Raising a lower bound with batches of operators: two C–H σ bonds and one Zn–C σ bond of dimethylzinc with its Zn–C3 bond stretched to 2.85 Å

Dimethylzinc (C₂H₆Zn, SMILES C[Zn]C, with its heavy atoms numbered from the left), with its Zn–C3 bond stretched from 2.04 to 2.85 Å. Bond lengths in Å: C3–H7, C3–H9 1.09. We keep 6 electrons in 6 atom-centred combinations of RHF/def2-SVP orbitals, and freeze the other 42. They are 1 = sp(C3→H7), 2 = s(H7), 3 = sp(C3→H9), 4 = s(H9), 5 = sp(Zn→C3), 6 = sp(C3→Zn).

Let a_p and b_p remove an up and a down electron from orbital p, and E_pq = a_p†a_q + b_p†b_q. Then H = Σ h_pq E_pq + ½ Σ (pq|rs) (E_pq E_rs − δ_qr E_ps) is defined by these rounded integrals, with h_pq = h_qp and (pq|rs) = (qp|rs) = (rs|pq). Any others are set to zero. That can drop small repulsion integrals, apart from their mean field, which we add to h. With that and the rounding, this H is only a model of the active space. Energies are in millihartree.
h11 = −2670, h22 = −2043, h33 = −2670, h44 = −2042, h55 = −1296, h66 = −2452, h12 = −386, h13 = −122, h14 = −75, h15 = −34, h16 = −50, h23 = −75, h24 = −41, h25 = −30, h26 = −46, h34 = −386, h35 = −34, h36 = −50, h45 = −30, h46 = −46, h56 = −142
(11|11) = 788, (11|22) = 495, (11|33) = 641, (11|44) = 378, (11|55) = 216, (11|66) = 559, (22|22) = 800, (22|33) = 378, (22|44) = 267, (22|55) = 176, (22|66) = 346, (33|33) = 788, (33|44) = 495, (33|55) = 216, (33|66) = 559, (44|44) = 799, (44|55) = 176, (44|66) = 346, (55|55) = 347, (55|66) = 259, (66|66) = 609
(12|12) = 16, (13|13) = 65, (14|14) = 6, (16|16) = 53, (23|23) = 6, (26|26) = 7, (34|34) = 16, (36|36) = 53, (46|46) = 7, (56|56) = 10
(11|13) = 30, (11|14) = 18, (11|15) = 13, (11|16) = 17, (11|23) = 6, (11|34) = −22, (11|35) = 10, (11|36) = −23, (11|46) = 17, (22|12) = 27, (22|13) = 25, (22|14) = 13, (22|15) = 11, (22|16) = 13, (22|23) = −17, (22|24) = −6, (22|26) = −23, (22|34) = −7, (22|36) = −22, (22|46) = 6, (22|56) = 8, (33|12) = −22, (33|13) = 30, (33|14) = 6, (33|15) = 10, (33|16) = −23, (33|23) = 18, (33|26) = 17, (33|35) = 13, (33|36) = 17, (44|12) = −7, (44|13) = 25, (44|14) = −17, (44|16) = −22, (44|23) = 13, (44|24) = −6, (44|26) = 6, (44|34) = 27, (44|35) = 11, (44|36) = 13, (44|46) = −23, (44|56) = 8, (55|13) = −8, (55|16) = 10, (55|26) = 7, (55|36) = 10, (55|46) = 7, (55|56) = 9, (66|12) = −16, (66|13) = −15, (66|14) = 14, (66|16) = 23, (66|23) = 14, (66|26) = 18, (66|34) = −16, (66|36) = 23, (66|46) = 18, (66|56) = 14
(12|13) = 6, (12|36) = −6, (13|16) = −7, (13|26) = −6, (13|34) = 6, (13|36) = −7, (13|46) = −6, (14|16) = 6, (16|34) = −6, (16|46) = 6, (23|36) = 6, (26|36) = 6

E₀ is the lowest energy of this finite-basis H for 6 electrons with total spin 0. ⟨H⟩ is linear in the moments γ_pq = ⟨E_pq⟩ and Γ(pq|rs) = ⟨E_pq E_rs⟩ − δ_qr γ_ps, the spin-free one- and two-electron reduced density matrices (RDMs). As H is real, we can take the state to be real, with γ_pq = γ_qp and Γ(pq|rs) = Γ(rs|pq) = Γ(qp|sr). Minimizing ⟨H⟩ over all values of the moments that meet a chosen set of necessary conditions is a semidefinite program, and gives a lower bound (the variational 2-RDM method, or bootstrap).

Our operators are the excitations E_pq, the triplet excitations M_pq = √6 b_p†a_q, the singlet pairs S_pq = b_q a_p + b_p a_q, the triplet pairs T_pq = √6 a_q a_p, the hole pairs S† and T†, and c_p = √2 a_p and c†. The square roots only clear fractions. Averaging a state over all directions of its spin leaves γ and Γ unchanged, so we always do so, for trial states too. Then γ and Γ determine the averages of our operators' products.

The N-representability conditions that we impose are:
- Sum rules, two for the number of electrons and one for the total spin: Σ γ_pp = 6, Σ_r Γ(pq|rr) = 5γ_pq and Σ_r Γ(pr|rq) = −γ_pq.
- Box bounds: 0 ≤ γ_pp ≤ 2, 0 ≤ Γ(pp|qq) ≤ 4, and any other γ is within ±1 and Γ within ±2.
- ⟨A†A⟩ ≥ 0 for each single operator A above.
- The square O†O has ⟨O†O⟩ ≥ 0 for every real combination O of the operators in a chosen basis, so that their moment matrix ⟨A†B⟩ is positive semidefinite. It has a block for each type of operator, and the constant 1 counts as type E. Complete blocks give the P (S, T), Q (S†, T†) and G (E, M) conditions.

This H is small enough to diagonalize, so we do that first. To make a trial state, we take the main kets of the exact lowest state, and optimize and round their amplitudes. This trial state, which we don't normalize, gives an upper bound. In its kets, pq creates the singlet pair a_p†b_q† + a_q†b_p†, and pp creates a_p†b_p†.
ψ = 50|11 34 56⟩ + 50|12 33 56⟩ + 50|12 34 56⟩ + 44|12 34 66⟩ + 43|11 33 56⟩ + 38|11 44 56⟩ + 38|12 44 56⟩ + 38|22 33 56⟩ + 38|22 34 56⟩ + 37|11 34 66⟩ + 37|12 33 66⟩ + 36|12 44 66⟩ + 36|22 34 66⟩ + 32|11 44 66⟩ + 32|22 33 66⟩ + 30|11 33 66⟩ + 27|11 33 55⟩ + 27|11 34 55⟩ + 27|12 33 55⟩ + 27|22 44 66⟩ + 25|12 34 55⟩ + 25|22 44 56⟩ + 19|11 44 55⟩ + 19|22 33 55⟩ + 16|12 44 55⟩ + 16|22 34 55⟩ + 10|22 44 55⟩ + 2|11 36 45⟩ − 2|11 45 66⟩ − 2|12 45 66⟩ + 2|13 24 66⟩ + 2|14 26 35⟩ + 2|15 23 46⟩ + 2|16 25 33⟩ + 2|16 25 44⟩ + 2|22 36 45⟩ − 2|25 33 66⟩ − 2|25 34 66⟩ − |12 35 66⟩ − |13 22 56⟩ − |13 44 56⟩ − |14 22 56⟩ − |15 34 66⟩ − |22 45 66⟩ − |23 44 56⟩ − |25 44 66⟩
Its energy is U ≈ −9293.519, and its correlation energy, counted from the determinant of its most occupied natural orbitals, is 56. The orbitals hold 1.09, 0.91, 1.09, 0.91, 0.85 and 1.15 electrons. By the gap we mean U minus the lower bound, and by a gain or loss a rise or fall of the lower bound. We also solve with complete blocks beforehand, and use that bound and E₀ to judge our progress and decide when to stop.

We start from 36 operators, and add 33 by a quick search that, after each solve, takes the candidate with the highest estimated gain per operator. That gives this basis:
Complete blocks: S†, T†
Block E: 1, E11, E12, E13, E14, E22, E31, E32, E33, E34, E43, E44, E53, E54, E55, E56, E61, E63, E64
Block M: M12, M15, M21, M22, M26, M35, M36
Block S: S12, S22, S33, S34, S55, S56, S66
The bound is then −9351.5.

For a large molecule, one solve for each operator is too slow, so here we add batches of up to 5. A candidate is an operator or small group that would give its block a negative eigenvalue at the minimizer, and its square is that of the lowest eigenvector. In each round we shortlist up to 80 candidates, by cheap estimates that use ψ. Choices are made before rounding, and ties or very near ties are broken arbitrarily. Gains, losses and computed bounds follow from the rounded gaps, so a very small gain or loss shows as zero. Moments, matrix entries, weights and other diagnostics are each rounded from unrounded values, so they can disagree in the last digits, or show as zero when small. Numbers are computed in floating point unless they are called proved. Proved bounds are rounded outwards, and the windows between them come from the printed numbers, as do percentages. By the minimizer we mean the optimal moments, taken near their analytic centre if they aren't unique.

If a square averages to −v at the minimizer, forcing it up to zero should raise the bound by about kv²/2, where k is its stiffness. A new operator often gains more than that, since it allows other squares too. One extra solve gives the stiffness of every square: 1/k = gᵀ(∇²Φ)⁻¹g, where g is the gradient of that average with respect to the independent moments, and Φ = −μ Σ log det is the interior-point solver's barrier, summed over the blocks and scalar inequalities, at the central path's point with μ = gap/200.

Candidates can overlap, if they push the minimizer the same way. With C_ij = g_iᵀ(∇²Φ)⁻¹g_j, the overlap of two is C_ij/√(C_ii C_jj), and a batch's joint estimate is the maximum of w·v − wᵀCw/2 over weights w ≥ 0. We fill batches in several ways: by violation per operator, by estimate per operator, by whatever adds most to the joint estimate per operator, and by estimate within each of the two most promising blocks, if that gives a full batch that is new. To offset the factors √6, we divide the violations in blocks M, T and T† by 3 before comparing them. We then solve again for each batch and keep the best. The gains of single candidates and pairs are shown only for comparison, and the pairs are mostly those with the lowest and highest overlaps.

The dual solution is a certificate: it writes ⟨H⟩ as the bound plus nonnegative terms, such as weighted squares. A term's slack is its value in ψ, so the slacks add up to the gap and show where the bound, or ψ, falls short. In a tight certificate, an operator's square can therefore have a large weight only if the operator nearly annihilates ψ. A certificate's split into squares isn't unique, so squares that we quote in different places can come from different splits.

Round 1. The gap is 58.0.
Slack in each block or other part of the certificate, leaving out any that rounds to zero: E 16, M 3, S 2, S† 29, T† 8.
Terms with most slack, taking at most one from each block: the square of S24† − 0.86 S16† + 0.82 S45† − 0.59 S11† + … with weight 13 has 11; the square of E22 + 0.73 E55 + 0.65 E12 − 2.01 + … with weight 87 has 10.
The off-diagonal moments that lower the minimizer's energy most, relative to ψ, are γ25 = 0.22 (−0.01 in ψ; coefficient −60 in ⟨H⟩, counting every term with this moment), γ36 = 0.09 (0.01 in ψ; coefficient −100 in ⟨H⟩), Γ(15|22) = −0.35 (−0.01 in ψ; coefficient 22 in ⟨H⟩) and Γ(26|33) = −0.16 (0.01 in ψ; coefficient 34 in ⟨H⟩).
The candidates in any of the batches:
add | lowest eigenvector of the enlarged matrix | eigenvalue −v | eigenvector's square in ψ | k | kv²/2 | gain
E15 | 0.6 E15 + 0.3 E63 − 0.3 E64 − 0.3 E44 + … | −0.45 | 0.17 | 39 | 3.9 | 6.1
E21 | 0.5 E22 − 0.5 E21 − 0.3 E44 + 0.3 E55 + … | −0.093 | 0.061 | 800 | 3.5 | 8.5
E25 | 0.6 E25 + 0.4 E44 − 0.3 E11 − 0.3 E63 + … | −0.51 | 0.19 | 28 | 3.6 | 5.3
E51 | 0.5 E51 + 0.4 E61 − 0.4 E44 + 0.3 E43 + … | −0.35 | 0.081 | 110 | 6.7 | 6.3
E62 | 0.6 E62 − 0.5 E61 + 0.4 E33 + 0.2 E31 + … | −0.19 | 0.020 | 120 | 2.2 | 4.4
E65 | 0.6 E55 − 0.5 E33 + 0.4 E65 + 0.3 E63 + … | −0.11 | 0.035 | 440 | 2.7 | 8.1
S11 | 0.6 S11 + 0.5 S55 − 0.4 S56 − 0.3 S12 + … | −0.29 | 0.010 | 36 | 1.5 | 1.6
S14, S24 | 0.5 S24 − 0.5 S14 + 0.5 S56 − 0.4 S55 + … | −0.85 | 0.006 | 4.8 | 1.7 | 3.3
S23 | 0.6 S23 + 0.5 S55 − 0.5 S56 + 0.3 S66 + … | −0.45 | 0.17 | 11 | 1.1 | 1.7
S24 | 0.6 S24 + 0.5 S56 − 0.5 S55 − 0.3 S66 + … | −0.41 | 0.15 | 12 | 1.0 | 1.5
S25 | 0.6 S25 − 0.6 S22 + 0.4 S12 − 0.3 S55 + … | −0.40 | 0.15 | 37 | 3.0 | 4.6
S36 | 0.5 S33 + 0.5 S66 − 0.5 S34 − 0.4 S36 + … | −0.092 | 0.091 | 230 | 1.0 | 1.2
Some pairs of them:
one | other | overlap | gain from both
E21 | E25 | 0.07 | 12.3
E51 | S23 | −0.41 | 9.2
S14, S24 | S23 | 0.91 | 4.3
S23 | S24 | 0.88 | 3.3
The batches:
filled by | candidates | sum of estimates | joint estimate | gain
most violated | E25; E15; S23; S14, S24 | 10.3 | 4.7 | 12.0
highest estimates | E51; E15; E25; E21; S25 | 20.7 | 12 | 19.7
best joint estimate | E51; S23; E21; E62; S11 | 15.0 | 19 | 25.1
block E only | E51; E15; E25; E21; E65 | 20.4 | 12 | 24.7
block S only | S25; S11; S23; S24; S36 | 7.6 | 8.6 | 12.2
We keep E21, E51, E62, S11 and S23. The operator E21 − 1.1 E22 takes an electron from the antibonding combination of sp(C3→H7) and s(H7), φ1 − 1.1φ2 (where φ_p is orbital p), which holds only 0.019 electrons. So its square averages to only 0.062 in ψ, against 1.7 for E21 alone. The new certificate has E21 in the square of E22 + 0.57 E12 − 0.48 E21 − 0.77 + …, with weight 201.

Round 2. The gap is 32.9.
Terms with most slack: the square of S16† − 0.98 S24† − 0.81 S25† + 0.73 S11† + … with weight 14 has 4.4; the square of E44 + 0.87 E22 + 0.45 E34 − 2.33 + … with weight 176 has 3.3.
Off the diagonal, the energy is lowered most by γ36 = 0.05 (0.01 in ψ; coefficient −100 in ⟨H⟩), γ25 = 0.05 (−0.01 in ψ; coefficient −60 in ⟨H⟩) and Γ(16|61) = −0.71 (−0.64 in ψ; coefficient 53 in ⟨H⟩).
The candidates in any of the batches:
add | eigenvector | −v | in ψ | k | kv²/2 | gain
E23 | 0.6 E23 − 0.4 E55 + 0.4 E14 + 0.3 E13 + … | −0.090 | 0.045 | 260 | 1.1 | 1.2
E24 | 0.7 E24 + 0.4 E13 + 0.4 E55 + 0.3 E53 + … | −0.14 | 0.054 | 150 | 1.5 | 2.1
E42 | 0.7 E42 + 0.4 E31 + 0.4 E55 + 0.2 E62 + … | −0.11 | 0.044 | 210 | 1.3 | 2.1
E52 | 0.6 E52 − 0.4 E51 + 0.3 E33 − 0.3 E11 + … | −0.11 | 0.021 | 110 | 0.7 | 1.6
E65 | 0.5 E55 + 0.4 E65 − 0.4 E32 + 0.4 E31 + … | −0.11 | 0.028 | 140 | 0.8 | 5.2
S16 | 0.6 S55 − 0.4 S33 − 0.3 S11 + 0.3 S16 + … | −0.034 | 0.051 | 510 | 0.3 | 0.6
S24 | 0.7 S24 − 0.5 S23 − 0.4 S66 + 0.3 S56 + … | −0.19 | 0.017 | 57 | 1.0 | 2.0
S25 | 0.5 S22 − 0.4 S12 + 0.4 S33 − 0.4 S25 + … | −0.074 | 0.075 | 130 | 0.4 | 1.0
S36 | 0.6 S33 − 0.5 S34 + 0.4 S66 − 0.3 S36 + … | −0.042 | 0.055 | 510 | 0.4 | 0.7
S44 | 0.6 S44 + 0.5 S12 − 0.3 S34 − 0.3 S22 + … | −0.17 | 0.003 | 17 | 0.2 | 0.7
Some pairs of them:
one | other | overlap | gain from both
E23 | E24 | 0.83 | 3.3
E52 | S24 | −0.10 | 4.0
E52 | S25 | 0.56 | 2.1
S16 | S44 | 0.03 | 1.1
The batches:
filled by | candidates | sum of estimates | joint estimate | gain
most violated | S24; S44; E24; E52; E42 | 4.7 | 3.0 | 6.9
highest estimates | E24; E42; S24; E23; E65 | 5.7 | 3.2 | 8.9
best joint estimate | E24; E65; S24; E52; S36 | 4.4 | 3.7 | 9.8
block E only | E24; E42; E23; E65; E52 | 5.4 | 3.0 | 9.9
block S only | S24; S36; S25; S16; S44 | 2.3 | 2.3 | 5.1
We keep E23, E24, E42, E52 and E65. The new certificate has E65 in the square of E55 + 0.37 E44 + 0.37 E65 − 1.79 + …, with weight 121, and its cross terms with E65 supply −161 of the coefficient −284 of γ56 in ⟨H⟩.

Round 3. The gap is 23.03.
Slack by part: single operators 0.3, E 6.5, M 0.6, S 1.3, S† 12.8, T† 1.5.
Terms with most slack: the square of S16† − 0.75 S23† + 0.69 S66† + 0.65 S26† + … with weight 19 has 3.0; the square of E44 + 0.4 E34 − 0.38 E43 − 1.29 + … with weight 279 has 1.8.
The candidates in any of the batches:
add | eigenvector | −v | in ψ | k | kv²/2 | gain
E26 | 0.6 E63 − 0.4 E64 − 0.2 E22 + 0.2 E26 + … | −0.024 | 0.035 | 1200 | 0.35 | 0.98
E35, E36 | 0.5 E36 − 0.5 E35 − 0.3 E61 + 0.3 E62 + … | −0.15 | 0.030 | 150 | 1.7 | 2.88
E41 | 0.6 E42 − 0.6 E41 + 0.3 E55 + 0.3 E52 + … | −0.036 | 0.012 | 720 | 0.47 | 0.92
E45, E46 | 0.5 E45 − 0.4 E46 − 0.4 E61 − 0.3 E32 + … | −0.16 | 0.031 | 81 | 1.0 | 2.53
E46 | 0.5 E61 + 0.3 E54 − 0.3 E62 + 0.2 E46 + … | −0.042 | 0.048 | 630 | 0.56 | 1.47
M33, M34 | 0.7 M34 − 0.5 M33 + 0.4 M12 − 0.2 M15 + … | −0.069 | 0.028 | 320 | 0.76 | 1.86
M43 | 0.7 M22 − 0.6 M21 + 0.3 M12 − 0.1 M43 + … | −0.013 | 0.018 | 4900 | 0.41 | 0.65
M44 | 0.7 M22 − 0.6 M21 + 0.3 M12 − 0.07 M44 + … | −0.0083 | 0.013 | 10000 | 0.34 | 0.49
M56 | 0.7 M22 − 0.5 M21 + 0.4 M12 − 0.1 M56 + … | −0.024 | 0.026 | 1800 | 0.52 | 0.98
S13 | 0.6 S66 − 0.5 S13 + 0.5 S23 − 0.4 S56 + … | −0.14 | 0.013 | 48 | 0.47 | 0.55
S24 | 0.6 S24 − 0.5 S66 − 0.4 S23 + 0.4 S56 + … | −0.17 | 0.012 | 32 | 0.46 | 0.77
S44 | 0.6 S44 − 0.5 S55 + 0.4 S56 − 0.4 S34 + … | −0.087 | 0.012 | 13 | 0.05 | 0.89
Some pairs of them:
one | other | overlap | gain from both
E26 | S24 | 0.73 | 1.46
E35, E36 | S24 | 0.22 | 3.27
M43 | M44 | 0.76 | 0.91
S24 | S44 | −0.23 | 1.89
The batches:
filled by | candidates | sum of estimates | joint estimate | gain
most violated | S24; S13; S44; E45, E46 | 1.98 | 1.2 | 3.91
highest estimates | E35, E36; E46; M56; S13 | 3.25 | 2.2 | 4.49
best joint estimate | E35, E36; M56; M43; E41 | 3.10 | 2.9 | 5.70
block E only | E35, E36; E46; E41; E26 | 3.08 | 2.0 | 4.99
block M only | M56; M43; M33, M34; M44 | 2.03 | 1.5 | 5.34
We keep E35, E36, E41, M43 and M56. The operator E41 − 1.1 E42 takes an electron from the antibonding combination of sp(C3→H7) and s(H7), φ1 − 1.1φ2, which holds only 0.019 electrons. So its square averages to only 0.024 in ψ, against 0.61 for E41 alone. The new certificate has E41 in the square of E22 − 0.76 E44 − 0.61 E42 + 0.47 E41 + …, with weight 39, and its cross terms with E41 supply −28 of the coefficient −34 of Γ(14|44) in ⟨H⟩.

Round 4. The gap is 17.33.
The candidates in any of the batches:
add | eigenvector | −v | in ψ | k | kv²/2 | gain
E15, E16 | 0.5 E15 − 0.5 E16 + 0.3 E13 + 0.2 E42 + … | −0.12 | 0.035 | 200 | 1.4 | 2.22
E25, E26 | 0.5 E25 − 0.4 E26 + 0.3 E24 + 0.2 E31 + … | −0.11 | 0.037 | 200 | 1.2 | 2.11
E46 | 0.5 E36 + 0.5 E46 − 0.3 E32 + 0.3 E54 + … | −0.031 | 0.016 | 310 | 0.15 | 0.53
M33 | 0.7 M43 + 0.6 M33 − 0.4 M22 + 0.3 M21 + … | −0.045 | 0.019 | 1500 | 1.5 | 1.50
M44 | 0.6 M43 − 0.5 M44 − 0.5 M22 − 0.3 M12 + … | −0.024 | 0.021 | 1600 | 0.46 | 0.65
M53, M54 | 0.5 M22 − 0.5 M54 + 0.5 M53 + 0.4 M12 + … | −0.14 | 0.025 | 59 | 0.58 | 0.58
M63 | 0.8 M22 − 0.5 M21 + 0.4 M12 − 0.07 M63 + … | −0.0073 | 0.017 | 5400 | 0.14 | 0.36
M65 | 0.6 M65 + 0.5 M12 + 0.5 M22 + 0.3 M56 + … | −0.031 | 0.017 | 210 | 0.10 | 0.10
S13 | 0.5 S23 − 0.5 S13 + 0.5 S66 − 0.4 S55 + … | −0.048 | 0.014 | 110 | 0.13 | 0.19
S24 | 0.6 S24 − 0.5 S66 − 0.5 S23 + 0.4 S56 + … | −0.059 | 0.013 | 31 | 0.05 | 0.31
S36, S46 | 0.5 S36 − 0.5 S46 + 0.5 S22 − 0.5 S11 + … | −0.10 | 0.010 | 240 | 1.2 | 0.92
S44 | 0.6 S44 + 0.5 S56 − 0.4 S55 − 0.4 S34 + … | −0.094 | 0.0053 | 10 | 0.04 | 0.82
Some pairs of them:
one | other | overlap | gain from both
E15, E16 | E25, E26 | 0.79 | 3.27
E46 | S44 | 0.80 | 1.41
M33 | M63 | −0.20 | 2.17
M44 | S36, S46 | 0.01 | 1.60
The batches:
filled by | candidates | sum of estimates | joint estimate | gain
most violated | S44; S24; E15, E16; S13 | 1.62 | 1.4 | 3.14
highest estimates | M33; E15, E16; S36, S46 | 4.1 | 3.1 | 3.80
best joint estimate | M33; E15, E16; M65; E46 | 3.15 | 3.3 | 4.72
block M only | M33; M44; M53, M54; M63 | 2.68 | 2.2 | 2.73
block E only | E15, E16; E25, E26; E46 | 2.75 | 1.5 | 3.79
We keep E15, E16, E46, M33 and M65. The operator E46 + 1.1 E36 puts an electron into the bonding combination of s(H9) and sp(C3→H9), φ4 + 1.1φ3, which already holds 1.98 electrons. So its square averages to only 0.027 in ψ, against 0.64 for E46 alone. The new certificate has E46 in the square of E44 − 0.91 E36 − 0.59 E46 − 3.62 + …, with weight 33, and its cross terms with E46 supply −39 of the coefficient −46 of Γ(44|46) in ⟨H⟩.

Round 5. The gap is 12.61.
The candidates in any of the batches:
add | eigenvector | −v | in ψ | k | kv²/2 | gain
E25 | 0.6 E25 − 0.3 E61 + 0.3 E16 + 0.3 E15 + … | −0.016 | 0.014 | 1800 | 0.23 | 0.41
E26 | 0.6 E16 + 0.4 E26 − 0.3 E42 − 0.2 E13 + … | −0.022 | 0.011 | 1300 | 0.31 | 0.84
E45 | 0.6 E45 − 0.4 E54 − 0.4 E63 + 0.3 E35 + … | −0.025 | 0.012 | 660 | 0.21 | 0.33
M11 | 0.7 M11 − 0.5 M12 − 0.4 M65 + 0.2 M43 + … | −0.019 | 0.0094 | 660 | 0.12 | 0.36
M34 | 0.6 M33 − 0.6 M34 − 0.3 M12 − 0.3 M65 + … | −0.034 | 0.010 | 1400 | 0.81 | 1.80
M55 | 0.5 M43 − 0.5 M65 − 0.4 M55 + 0.4 M33 + … | −0.030 | 0.012 | 850 | 0.38 | 0.49
M62 | 0.7 M12 + 0.5 M22 + 0.4 M65 + 0.09 M62 + … | −0.0091 | 0.012 | 2000 | 0.08 | 0.25
M66 | 0.5 M66 − 0.4 M65 + 0.4 M56 + 0.4 M43 + … | −0.029 | 0.010 | 570 | 0.24 | 0.28
S24 | 0.5 S24 − 0.4 S23 − 0.4 S11 − 0.4 S66 + … | −0.014 | 0.012 | 380 | 0.04 | 0.07
S44 | 0.6 S44 − 0.5 S55 − 0.5 S34 + 0.4 S56 + … | −0.043 | 0.0075 | 140 | 0.13 | 0.52
Some pairs of them:
one | other | overlap | gain from both
E45 | M66 | −0.09 | 0.72
E45 | S44 | 0.76 | 0.82
M34 | S24 | −0.15 | 1.86
M55 | M66 | 0.89 | 0.61
The batches:
filled by | candidates | sum of estimates | joint estimate | gain
most violated | S44; E45; E26; E25; S24 | 0.92 | 0.75 | 2.16
highest estimates | M34; M55; E26; M66; E25 | 1.97 | 1.7 | 3.26
best joint estimate | M34; E26; M55; E45; E25 | 1.94 | 2.0 | 3.82
block M only | M34; M55; M66; M11; M62 | 1.63 | 1.2 | 2.59
We keep E25, E26, E45, M34 and M55. The operator E26 + 1.1 E16 puts an electron into the bonding combination of s(H7) and sp(C3→H7), φ2 + 1.1φ1, which already holds 1.98 electrons. So its square averages to only 0.027 in ψ, against 0.64 for E26 alone. The new certificate has E26 in the square of E22 + 0.79 E44 − 0.72 E16 − 0.46 E26 − 3.49 + …, with weight 56.

Round 6. The gap is 8.79.
Slack by part: single operators 0.2, E 5.4, M 0.8, S 0.6, S† 1.1, T† 0.7.
Terms with most slack: the square of E44 + 0.42 E33 + 0.33 E13 − 1.61 + … with weight 158 has 1.0; the square of M33 − 0.88 M22 − 0.67 M34 + 0.6 M43 + … with weight 36 has 0.6.
Off the diagonal, the energy is lowered most by γ16 = 0.030 (0.009 in ψ; coefficient −100 in ⟨H⟩), γ36 = 0.026 (0.009 in ψ; coefficient −100 in ⟨H⟩), Γ(16|33) = 0.035 (0.010 in ψ; coefficient −46 in ⟨H⟩) and Γ(13|13) = −0.017 (0.000 in ψ; coefficient 65 in ⟨H⟩).
The candidates in any of the batches:
add | eigenvector | −v | in ψ | k | kv²/2 | gain
M11 | 0.8 M11 − 0.4 M12 + 0.3 M33 + 0.3 M21 + … | −0.014 | 0.0036 | 2800 | 0.27 | 0.45
M44 | 0.6 M44 + 0.5 M22 + 0.3 M12 − 0.3 M21 + … | −0.0076 | 0.0036 | 5100 | 0.15 | 0.22
M61 | 0.7 M12 + 0.5 M22 + 0.3 M43 + 0.07 M61 + … | −0.0073 | 0.0091 | 2700 | 0.07 | 0.21
M62 | 0.6 M12 + 0.6 M22 + 0.3 M43 + 0.07 M62 + … | −0.0054 | 0.0067 | 3600 | 0.05 | 0.19
M66 | 0.6 M66 − 0.4 M22 − 0.3 M33 + 0.3 M56 + … | −0.0087 | 0.0051 | 1400 | 0.05 | 0.09
S13 | 0.5 S55 + 0.4 S23 − 0.4 S56 − 0.4 S13 + … | −0.0088 | 0.0049 | 790 | 0.03 | 0.06
S24 | 0.6 S55 − 0.5 S56 − 0.4 S24 + 0.3 S23 + … | −0.0038 | 0.0041 | 720 | 0.01 | 0.02
S26 | 0.7 S12 − 0.6 S22 − 0.3 S11 + 0.05 S26 + … | −0.0013 | 0.0046 | 26000 | 0.02 | 0.05
S44 | 0.6 S44 − 0.4 S34 + 0.4 S55 − 0.4 S12 + … | −0.013 | 0.0055 | 1100 | 0.09 | 0.21
S45 | 0.6 S33 − 0.6 S34 − 0.5 S22 − 0.06 S45 + … | −0.0013 | 0.0062 | 21000 | 0.02 | 0.04
S46 | 0.6 S33 − 0.5 S34 − 0.5 S22 − 0.06 S46 + … | −0.0021 | 0.0060 | 14000 | 0.03 | 0.06
T12, T34 | 0.7 T12 + 0.7 T34 | −0.0030 | 0.0020 | 16000 | 0.07 | 0.20
Some pairs of them:
one | other | overlap | gain from both
M44 | M61 | 0.08 | 0.36
M61 | M62 | 0.89 | 0.24
M66 | T12, T34 | −0.22 | 0.33
S13 | S24 | 0.79 | 0.06
The batches:
filled by | candidates | sum of estimates | joint estimate | gain
most violated | S44; S13; M11; S24; M66 | 0.45 | 0.36 | 0.83
highest estimates | M11; M44; S44; M61; M66 | 0.63 | 0.46 | 0.81
best joint estimate | M11; M44; S44; T12, T34 | 0.58 | 0.56 | 0.96
block M only | M11; M44; M61; M66; M62 | 0.59 | 0.40 | 0.73
block S only | S44; S13; S46; S26; S45 | 0.19 | 0.18 | 0.37
We keep M11, M44, S44, T12 and T34. The operator M44 − 0.9 M43 takes an electron from the antibonding combination of s(H9) and sp(C3→H9), φ4 − 0.9φ3, which holds only 0.019 electrons. So its square averages to only 0.055 in ψ, against 1.7 for M44 alone. The new certificate has M44 in the square of M44 + 0.86 M22 + 0.5 M55 − 0.42 M43 + …, with weight 19.

With 30 operators added, the bound is −9301.35 and the gap is 7.83. We stop here, because none of the batches that we try next would close even a twentieth of the gap.

To judge what completing one block would gain, we can add up kv²/2 over the negative eigenvectors that it would have at the last minimizer:
block | lowest eigenvalue | Σ kv²/2 | gain
E | 0 | 0 | 0.00
M | −0.029 | 0.27 | 1.02
S | −0.020 | 0.23 | 0.49
T | −0.0037 | 0.07 | 0.17
Completing every block, which gives all of P, Q and G, would leave a gap of 6.46. Adding the T1 and T2 conditions as well, ⟨O†O + OO†⟩ ≥ 0 for every cubic O, would leave 2.158.

The sum-of-squares certificate for the conditions that we chose, rounded to rational numbers and verified in exact arithmetic, proves E₀ ≥ −9301.35. These are some of its main squares:
weight | operator | slack
349 | E44 + 0.43 E34 − 0.33 E43 − 1.53 + … | 0.6
320 | E22 + 0.44 E12 − 0.34 E21 − 1.26 + … | 0.6
182 | E11 − 0.44 E12 + 0.38 E21 − 1.07 + … | 0.4
174 | E33 − 0.44 E34 + 0.39 E43 − 0.9 + … | 0.4
47 | M33 − 0.55 M34 + 0.45 M43 + 0.18 M44 + … | 0.2
45 | M11 − 0.55 M12 + 0.43 M21 + 0.2 M22 + … | 0.2
To see why E12 and E11 go together, note that E12|12 34 56⟩ = E11|11 34 56⟩. These kets have amplitudes 50 and 50 in ψ, so they cancel in E12 − E11. Its square averages to 0.051 in ψ, against 1.5 for E12 alone.

With the trial state, we have proved −9301.35 ≤ E₀ ≤ −9293.51, a window of 7.84, or 14% of ψ's correlation energy. Our earlier diagonalization gave E₀ ≈ −9295.60, so the lower bound is off by 5.75 and the upper by 2.09.